A quantum Hall bilayer at total filling 1 of the n = 3 Landau level, with bare Coulomb repulsion

Spin-polarized electrons, half in each of two infinite planes, are confined to the n = 3 Landau level, at total filling ν = 1, with no tunnelling. Lengths are in magnetic lengths ℓ, and energies in e²/ℓ. The pair potential is v(r) = 1/r, with transform v̂(k) = 2π/k. The level's form factor is F = 1 − (3/2)x + (3/8)x² − (1/48)x³, with x = k². Between the layers it is v_o = v(√(r² + d²)), for separations d = 0.4, 1 and 3. We bound ε, the least interaction energy per particle less the uniform mean field, in this projected model.

Bounds are rounded outwards: lower ones and their terms down, and upper ones (the trial states' energies) up. Gaps and percentages come from the printed numbers.

A particle has on average aₘ ≥ 0 partners of relative angular momentum m in its own layer, and bₘ ≥ 0 in the other. The guiding centres Rⱼ have three nonnegative structure factors s = ⟨|Σⱼσⱼ exp(ik·Rⱼ)|²⟩/N, averaged over angles. In s₊, σ = 1 and the mean density's peak is removed; in s₋, σ = ±1 by layer; and in sₓ, σ flips the layer. With [f] = ∫s f exp(−x/2) dx, x = k² and Laguerre's Lₘ(x),

aₘ = 1 − 2(−1)ᵐ + ([Lₘ]₊ + [Lₘ]₋)/2, bₘ = 1 + ([Lₘ]₊ − [Lₘ]₋)/2, [Lₘ]ₓ = (−1)ᵐ(2 − bₘ).

The last relation holds because swapping a pair's labels is, by the statistics, swapping its positions. Likewise aₘ = 0 for even m. With U_± = F²(v̂ ± v̂_o)/(8π), ε = ε₀ + ([U₊]₊ + [U₋]₋)/2, where ε₀ = −½∫(U₊ + U₋) exp(−x/2) dx = −0.35984, rounded down. Since s ≥ 0, any W ≤ U has [W] ≤ [U], and any Y ≥ 0 has [Y] ≥ 0. A certificate is a W whose moment the constraints bound from below. Interval arithmetic proves each inequality for all x > 0.

d = 0.4.
W₊ = 0.01645L₀ + 0.01L₂ + 0.00905L₄ + 0.0009L₅ + 0.0156L₆ + 0.00125L₇ = 0.05325 − 0.16305x + 0.33355x²/2 − 0.40095x³/6 + 0.2913x⁴/24 − 0.12075x⁵/120 + 0.02435x⁶/720 − 0.00125x⁷/5040 ≤ U₊
W₋ = 0.01625L₀ + 0.0099L₂ + 0.00895L₄ + 0.0009L₅ + 0.0154L₆ + 0.00125L₇ = 0.05265 − 0.16125x + 0.32985x²/2 − 0.39655x³/6 + 0.2882x⁴/24 − 0.11955x⁵/120 + 0.02415x⁶/720 − 0.00125x⁷/5040 ≤ U₋

x | 0.5 | 0.9 | 2.2 | 4.9 | 8 | 13.4
U₊ | 0.0722 | 0.0017 | 0.1307 | 0.0066 | 0.6365 | 0.3011
W₊ | 0.0058 | 0.0003 | 0.0264 | 0.0026 | 0.2959 | 0.1729
U₋ | 0.0101 | 0.0003 | 0.0377 | 0.0027 | 0.3260 | 0.1880
W₋ | 0.0057 | 0.0002 | 0.0261 | 0.0026 | 0.2925 | 0.1764

So [W₊]₊ + [W₋]₋ = 0.1946 − 0.1065ν + 0.0002b₀ + 0.0001b₂ + 0.0001b₄ + 0.0018a₅ + 0.0002b₆ + 0.0025a₇, and ε ≥ −0.35984 + 0.04405 = −0.31579.

d = 1.
W₊ = 0.01975L₀ − 0.00005L₁ + 0.01225L₂ + 0.0106L₄ + 0.0014L₅ + 0.01865L₆ + 0.00205L₇ = 0.06465 − 0.2001x + 0.41265x²/2 − 0.50115x³/6 + 0.3691x⁴/24 − 0.15635x⁵/120 + 0.033x⁶/720 − 0.00205x⁷/5040 ≤ U₊
W₋ = 0.02005L₀ + 0.00005L₁ + 0.01235L₂ + 0.0107L₄ + 0.0015L₅ + 0.01865L₆ + 0.00215L₇ = 0.06545 − 0.202x + 0.41645x²/2 − 0.50605x³/6 + 0.3732x⁴/24 − 0.15855x⁵/120 + 0.0337x⁶/720 − 0.00215x⁷/5040 ≤ U₋
Y = 0.0003L₀ − 0.0001L₁ + 0.0001L₂ + 0.0001L₄ − 0.0001L₅ − 0.0001L₇ = 0.0002 + 0.0007x − 0.0024x²/2 + 0.0041x³/6 − 0.0039x⁴/24 + 0.0022x⁵/120 − 0.0007x⁶/720 + 0.0001x⁷/5040 ≥ 0

x | 0.5 | 0.8 | 2.1 | 4.8 | 8.2 | 13.2
U₊ | 0.0614 | 0.0003 | 0.1012 | 0.0023 | 0.5441 | 0.1337
W₊ | 0.0067 | −0.0003 | 0.0305 | 0.0014 | 0.3920 | 0.0845
U₋ | 0.0209 | 0.0001 | 0.0627 | 0.0019 | 0.4854 | 0.1268
W₋ | 0.0069 | −0.0001 | 0.0308 | 0.0012 | 0.3935 | 0.1098
Y | 0.0003 | 0.0003 | 0.0002 | 0.0012 | 0.0009 | 0.0281

So [W₊]₊ + [W₋]₋ − [Y]ₓ = 0.2302 − 0.1293ν + 0.0029a₅ + 0.0042a₇, and ε ≥ −0.35984 + 0.05045 = −0.30939.

d = 3.
W₊ = 0.0203L₀ + 0.01255L₂ + 0.01085L₄ + 0.0015L₅ + 0.01885L₆ + 0.0022L₇ = 0.06625 − 0.2045x + 0.4216x²/2 − 0.5124x³/6 + 0.3781x⁴/24 − 0.1608x⁵/120 + 0.03425x⁶/720 − 0.0022x⁷/5040 ≤ U₊
W₋ = 0.0204L₀ + 0.01255L₂ + 0.01085L₄ + 0.0015L₅ + 0.01885L₆ + 0.0022L₇ = 0.06635 − 0.2045x + 0.4216x²/2 − 0.5124x³/6 + 0.3781x⁴/24 − 0.1608x⁵/120 + 0.03425x⁶/720 − 0.0022x⁷/5040 ≤ U₋
Y = 0.0001L₀ ≥ 0

x | 0.5 | 0.8 | 1.8 | 4.8 | 6.2 | 13.2
U₊ | 0.04608 | 0.00026 | 0.06977 | 0.00211 | 0.1328 | 0.1303
W₊ | 0.00697 | −0.00014 | 0.02474 | 0.00170 | 0.09923 | 0.1247
U₋ | 0.03621 | 0.00022 | 0.06732 | 0.00211 | 0.1327 | 0.1303
W₋ | 0.00707 | −0.00004 | 0.02484 | 0.00180 | 0.09933 | 0.1248
Y | 0.00010 | 0.00010 | 0.00010 | 0.00010 | 0.00010 | 0.00010

So [W₊]₊ + [W₋]₋ − [Y]ₓ = 0.2354 − 0.1325ν + 0.003a₅ + 0.0044a₇, and ε ≥ −0.35984 + 0.05145 = −0.30839.

Upper bounds come from Hartree–Fock states. In a coherent one every electron is in the layers' even superposition, and in a staggered one each layer has its own shifted copy of the pattern.

State | d = 0.4 | d = 1 | d = 3
coherent uniform occupation | −0.3018 | −0.2717 | −0.2366
staggered stripes | −0.2835 (period 9.2) | −0.2806 (period 7.6) | −0.2800 (period 7.2)
staggered triangular Wigner crystal | −0.2678 | −0.2670 | −0.2666
staggered square Wigner crystal | −0.2680 | −0.2648 | −0.2632
staggered square crystal of 2-particle bubbles | −0.2710 | −0.2656 | −0.2614

Optimized lower bounds follow, first from the pair constraints up to a given m, and last with one group of them left out.

Constraints | d = 0.4 | d = 1 | d = 3 | Time
s ≥ 0 alone | −0.3599 | −0.3599 | −0.3599 | –
m ≤ 1 | −0.3599 | −0.3599 | −0.3599 | 0.1 s
m ≤ 3 | −0.3599 | −0.3599 | −0.3599 | 0.1 s
m ≤ 5 | −0.3599 | −0.3599 | −0.3599 | 0.1 s
m ≤ 7 | −0.3157 | −0.3085 | −0.3080 | 0.3 s
m ≤ 11 | −0.3145 | −0.3079 | −0.3076 | 0.3 s
m ≤ 15 | −0.3144 | −0.3078 | −0.3075 | 0.7 s
m ≤ 19 | −0.3143 | −0.3077 | −0.3074 | 0.7 s
m ≤ 19 without the statistics' zeros | −0.3150 | −0.3082 | −0.3079 | –
m ≤ 18 without aₘ ≥ 0 | −0.3143 | −0.3079 | −0.3076 | –
m ≤ 19 without bₘ ≥ 0 | −0.3148 | −0.3078 | −0.3074 | –
m ≤ 19 without sₓ ≥ 0 | −0.3148 | −0.3078 | −0.3074 | –

With gaps relative to the best trial energy:
At d = 0.4, −0.3143 ≤ ε ≤ −0.3018 (4.1%).
At d = 1, −0.3077 ≤ ε ≤ −0.2806 (9.7%), so the coherent uniform state (Halperin's 111) isn't the ground state.
At d = 3, −0.3074 ≤ ε ≤ −0.2800 (9.8%), so the coherent uniform state (Halperin's 111) isn't the ground state.

The first amplitudes at the relaxations' optima are uncertified, and 0 means under 0.0005.

m | 0 | 1 | 2 | 3 | 4 | 5 | 6 | 7
pseudopotential Vₘ in a layer | 0.447 | 0.325 | 0.333 | 0.288 | 0.297 | 0.264 | 0.281 | 0.226
d = 0.4, Vₘ across | 0.393 | 0.317 | 0.303 | 0.279 | 0.270 | 0.253 | 0.242 | 0.218
d = 0.4, aₘ | 0 | 2.05 | 0 | 2.27 | 0 | 0.24 | 0 | 0.50
d = 0.4, bₘ | 0 | 1.95 | 0 | 1.73 | 0 | 3.76 | 0 | 3.50
d = 1, Vₘ across | 0.334 | 0.292 | 0.273 | 0.256 | 0.243 | 0.229 | 0.216 | 0.202
d = 1, aₘ | 0 | 1.67 | 0 | 2.87 | 0 | 0.09 | 0 | 0
d = 1, bₘ | 0.59 | 1.35 | 0.65 | 1.47 | 0.21 | 2.57 | 0 | 2.62
d = 3, Vₘ across | 0.220 | 0.208 | 0.198 | 0.189 | 0.181 | 0.173 | 0.166 | 0.160
d = 3, aₘ | 0 | 1.70 | 0 | 2.80 | 0 | 0.12 | 0 | 0
d = 3, bₘ | 0.35 | 1.02 | 0.87 | 1.98 | 0.47 | 2.00 | 0.80 | 2.34